Two-mode Dicke model of 5 qubits

N = 5 qubits with Pauli matrices X, Y, Z couple to two untruncated modes through q = a + a†, q′ = b + b† and y = ΣXᵢ/√N. In units of a's quantum,
H = a†a + 4b†b + 0.5ΣZᵢ + 0.5qy + 0.2q′y.
Enclose the ground energy E over all spin sectors, and ⟨q²⟩.

Bounds are rounded outwards (lower ones down, upper ones up), and product states' energies are rounded up. Gaps come from the printed numbers.

With |A|² = A†A, a†a = |a − a†|²/4 + q²/4 − 1/2, so the commuting coordinates x = (q, q′, y) have the potential xᵀKx/4, with K = [1, 0, 1; 0, 4, 0.4; 1, 0.4, 0]. The qubits' splitting is Δ = 1. If their total spin were an oscillator (Holstein–Primakoff), the squared frequencies would be the eigenvalues of diag(1, 4, 1)(K + diag(0, 0, 1)), so z³ − 18z² + 31.36z + 0.64 = 0 and z ≈ −0.0202, 1.98, 16.0. A negative root means that ⟨X⟩ = 0 is unstable at large N, so there is no estimate. A product state with ⟨X⟩ = 0.275, and each mode in its best Gaussian state, gives E ≤ −2.501. Ritz's method on 19926 permutation-symmetric states about ⟨X⟩ = 0 gives E ≤ −2.693, a gain of C ≈ 0.192.

From below, subtract |A|²/4 for one operator A on each mode and each qubit, as if the ground state were a Gaussian in x.
For a: A = (a − a†) + 0.84q − 0.008q′ + 0.626y. Its commutator leaves (0.84 − 1)/2 = −0.08.
For b: A = 2(b − b†) − 0.016q + 1.998q′ + 0.17y. Its commutator leaves (3.996 − 4)/2 = −0.002.
For a qubit: A = −icY + 1.094(X − y/√5) + (0.541q + 0.073q′ + 0.879y)/√5. Its own X has the weight 1.094 + (0.879 − 1.094)/5 = 1.051, so c = 1/1.051 ≈ 0.95147 makes the commutator supply 0.5Z. In the sum over the group, Σ(X − y/√N)² = N − y² and its cross terms cancel, so the group costs 5(c² + 1.094²)/4 ≤ 2.628.
Let W's rows be the linear forms in x that end each A. What is left of K is
K + diag(0, 0, 1.094²) − WᵀW = [0.001463, −0.000805, 0.001341; −0.000805, 0.002603, 0.001181; 0.001341, 0.001181, 0.003419].
That is positive semidefinite, with the nonzero pivots 0.0015, 0.0022, 4.9e-4, so E ≥ −0.08 − 0.002 − 2.628 = −2.71.

With more digits, and with parts of W left out:
restriction | lower bound | gap/C | time
no x in the modes' A (adiabatic) | −5.002 | 12 | 10 ms
W diagonal | −3.506 | 4.2 | 10 ms
no q or q′ in the qubits' A | −2.840 | 0.77 | 10 ms
no y in the modes' A | −2.885 | 1.0 | 10 ms
no restriction | −2.708 | 0.078 | 20 ms

Re-optimized squares give H + 0.05q² ≥ −2.616 and H − 0.05q² ≥ −2.857. Subtracting E ≤ −2.693 and dividing shows 1.54 ≤ ⟨q²⟩ ≤ 3.28 in the ground state, where a's vacuum has 1.

With one thing changed, and C taken afresh in each row:
change | product state's ⟨X⟩ | its energy | oscillator estimate | E | gap/C
mode–qubit couplings × 0.25 | 0 | −2.5000000 | −2.5084858 | [−2.5084637, −2.5084562] | 8.9e-4
× 0.5 | 0 | −2.50000 | −2.53637 | [−2.53591, −2.53574] | 0.0048
× 0.75 | 0 | −2.5000 | −2.5953 | [−2.5911, −2.5895] | 0.018
× 1.5 | 0.904 | −3.459 | unstable | [−3.647, −3.508] | 2.8
× 2 | 0.971 | −5.500 | unstable | [−5.628, −5.514] | 8.1
each N × 4 | 0.275 | −10.007 | unstable | [−10.255, −10.236] | 0.083
each N × 20 | 0.275 | −50.038 | unstable | [−50.316, −50.286] | 0.12